Does a stack of six dielectric layers reflect at every angle up to 90°?

An infinite stack of period 1 has thicknesses d = 0.05, 0.15, 0.35, 0.1, 0.3 and 0.05 and permittivities ε = 20, 2.5, 8, 2.5, 2 and 8. Let ν be the period over the vacuum wavelength, and λ = (2πν)². Light that has angle θ in vacuum obeys −(p u′)′ = λ w u, with p = 1 and w = ε − sin²θ for TE waves, or p = 1/ε and w = 1 − sin²θ/ε for TM waves. The first gap runs from ν₁ to ν₂. Is any frequency in it for both polarizations and all θ ≤ 90°?

Bounds are rounded outwards (lower ones down, upper ones up). Percentages come from the printed numbers.

As θ grows w falls, so by min–max every edge rises, and only ν₂ at 0° and ν₁ at 90° matter. At 0° the two polarizations have the same bands, so start there with TE. The edges are the two lowest antiperiodic eigenvalues λⱼ = 1/xⱼ, and by Hadamard's theorem the period's transfer matrix has (2 + tr T)/4 = Π(1 − λxⱼ). A layer with r = d/p, m = wd and φ² = λrm multiplies (u, pu′) by [[cos φ, r sin φ/φ], [−λm sin φ/φ, cos φ]]. The running product T is a power series with exact rational coefficients, shown here cut short and rounded:

through layer | r | m | T₁₁ | T₁₂ | T₂₁ | T₂₂
1 | 0.05 | 1 | 1 − 0.025λ + 0.00010417λ² | 0.05 − 0.00041667λ | −λ + 0.0083333λ² | 1 − 0.025λ + 0.00010417λ²
2 | 0.15 | 0.375 | 1 − 0.203125λ + 0.0035954λ² | 0.2 − 0.0069792λ | −1.375λ + 0.049349λ² | 1 − 0.071875λ + 0.0012712λ²
3 | 0.35 | 2.8 | 1 − 1.1744λ + 0.23902λ² | 0.55 − 0.18730λ | −4.175λ + 1.7492λ² | 1 − 1.1219λ + 0.18751λ²
4 | 0.1 | 0.25 | 1 − 1.6044λ + 0.43038λ² | 0.65 − 0.30678λ | −4.425λ + 2.0960λ² | 1 − 1.2719λ + 0.24896λ²
5 | 0.3 | 0.6 | 1 − 3.0219λ + 1.2448λ² | 0.95 − 0.75584λ | −5.025λ + 3.4749λ² | 1 − 1.7519λ + 0.56055λ²
6 | 0.05 | 0.4 | 1 − 3.2831λ + 1.4496λ² | 1 − 0.85310λ | −5.425λ + 4.7352λ² | 1 − 2.1419λ + 0.88169λ²

The full, unrounded product has
(2 + tr T)/4 ≈ 1 − 1.35625 λ + 0.58281507 λ² − 0.095787555 λ³ + 0.0082549868 λ⁴ − 0.00043801951 λ⁵ + …

The xⱼ are the Green's operator's eigenvalues, all positive, and Newton's identities give its traces sₙ = Σ xⱼⁿ:
s₁ = Σr Σm/4 = 1×5.425/4 = 1.35625
s₂ ≈ 1.35625 s₁ − 0.58281507 × 2 ≈ 0.67378392
s₃ ≈ 1.35625 s₂ − 0.58281507 s₁ + 0.095787555 × 3 ≈ 0.41073917
s₄ ≈ 1.35625 s₃ − 0.58281507 s₂ + 0.095787555 s₁ − 0.0082549868 × 4 ≈ 0.26126550
s₅ ≈ 1.35625 s₄ − 0.58281507 s₃ + 0.095787555 s₂ − 0.0082549868 s₁ + 0.00043801951 × 5 ≈ 0.17049074

Since x₁ ≤ s₁, ν₁ ≥ 0.136 (Lyapunov, Krein). The ratio sₙ/sₙ₋₁ bounds x₁ from below, being a weighted mean of the xⱼ. Likewise the roots of (s₃ − xs₂)(s₅ − xs₄) = (s₄ − xs₃)² are Ritz values, and bound x₁ and x₂ from below. From these s₂ to s₅, x² − 1.031668x + 0.2411467 ≈ 0, so x₁ ≥ 0.67375 and x₂ ≥ 0.357. Each leaves less of s₅ for the other: x₁⁵ + x₂⁵ ≤ s₅, with x₂ ≤ x₁, gives x₁ ≤ 0.69717 and x₂ ≤ 0.502. The exact traces confirm all four. Without rounding, in terms of ν = 1/(2π√x), and ending at other traces, against a true gap of about 0.048325 (uncertified, from the roots of 2 + tr T):

last trace | ν₁ | ν₂ | share of the gap proved
1 | ≥ 0.136 | ≥ 0.193 | none
2 | [0.175, 0.226] | ≥ 0.208 | none
3 | [0.184, 0.204] | ≥ 0.210 | 12.4%
4 | [0.188, 0.199] | [0.214, 0.479] | 31.0%
5 | [0.1906, 0.1939] | [0.224, 0.267] | 62.3%
6 | [0.19171, 0.19212] | [0.2362, 0.2435] | 91.2%
7 | [0.191859, 0.191898] | [0.2395, 0.2407] | 98.5%
8 | [0.1918733, 0.1918769] | [0.24010, 0.24027] | 99.8%
9 | [0.1918745, 0.1918750] | [0.240185, 0.240210] | 99.97%

For TM at 90°:

through layer | r | m | T₁₁ | T₁₂ | T₂₁ | T₂₂
1 | 1 | 0.0475 | 1 − 0.02375λ + 9.4010×10⁻⁵λ² | 1 − 0.0079167λ | −0.0475λ + 0.00037604λ² | 1 − 0.02375λ + 9.4010×10⁻⁵λ²
2 | 0.375 | 0.09 | 1 − 0.0584375λ + 0.00078346λ² | 1.375 − 0.035807λ | −0.1375λ + 0.0038214λ² | 1 − 0.130625λ + 0.0017610λ²
3 | 2.8 | 0.30625 | 1 − 0.87219λ + 0.12220λ² | 4.175 − 1.3913λ | −0.44375λ + 0.12444λ² | 1 − 0.98047λ + 0.15955λ²
4 | 0.25 | 0.06 | 1 − 0.990625λ + 0.16014λ² | 4.425 − 1.6683λ | −0.50375λ + 0.18025λ² | 1 − 1.2385λ + 0.25102λ²
5 | 0.6 | 0.15 | 1 − 1.3379λ + 0.31774λ² | 5.025 − 2.6195λ | −0.65375λ + 0.35376λ² | 1 − 1.9472λ + 0.56729λ²
6 | 0.4 | 0.04375 | 1 − 1.6081λ + 0.47172λ² | 5.425 − 3.4435λ | −0.6975λ + 0.41814λ² | 1 − 2.1758λ + 0.69958λ²

The full, unrounded product has
(2 + tr T)/4 ≈ 1 − 0.945984 λ + 0.292826 λ² − 0.0354380 λ³ + 0.00227032 λ⁴ − 8.99604×10⁻⁵ λ⁵ + …

s₁ = Σr Σm/4 = 5.425×0.6975/4 = 0.945984375
s₂ ≈ 0.945984 s₁ − 0.292826 × 2 ≈ 0.309234
s₃ ≈ 0.945984 s₂ − 0.292826 s₁ + 0.0354380 × 3 ≈ 0.121836
s₄ ≈ 0.945984 s₃ − 0.292826 s₂ + 0.0354380 s₁ − 0.00227032 × 4 ≈ 0.0491457
s₅ ≈ 0.945984 s₄ − 0.292826 s₃ + 0.0354380 s₂ − 0.00227032 s₁ + 8.99604×10⁻⁵ × 5 ≈ 0.0200750

From these s₂ to s₅, x² − 0.62277x + 0.086441 ≈ 0, so x₁ ≥ 0.41395 and x₂ ≥ 0.208. Then x₁ ≤ 0.45586 and x₂ ≤ 0.380. The exact traces confirm all four. Without rounding, in terms of ν = 1/(2π√x), and ending at other traces, against a true gap of about 0.030811:

last trace | ν₁ | ν₂ | share of the gap proved
1 | ≥ 0.163 | ≥ 0.231 | none
2 | [0.213, 0.279] | ≥ 0.253 | none
3 | [0.226, 0.254] | ≥ 0.253 | none
4 | [0.231, 0.251] | [0.255, 0.755] | 13.0%
5 | [0.235, 0.248] | [0.258, 0.349] | 32.5%
6 | [0.2400, 0.2432] | [0.265, 0.282] | 70.8%
7 | [0.24136, 0.24175] | [0.2711, 0.2735] | 95.3%
8 | [0.241519, 0.241560] | [0.27217, 0.27249] | 99.3%
9 | [0.2415353, 0.2415396] | [0.272325, 0.272368] | 99.9%

So ν₁ at 90° lies in [0.2415353, 0.2415396] for TM, and nine traces likewise put it in [0.20764, 0.20765] for TE, against [0.240185, 0.240210] for ν₂ at 0°. Hence the first gaps share no frequency, though those of TE alone do.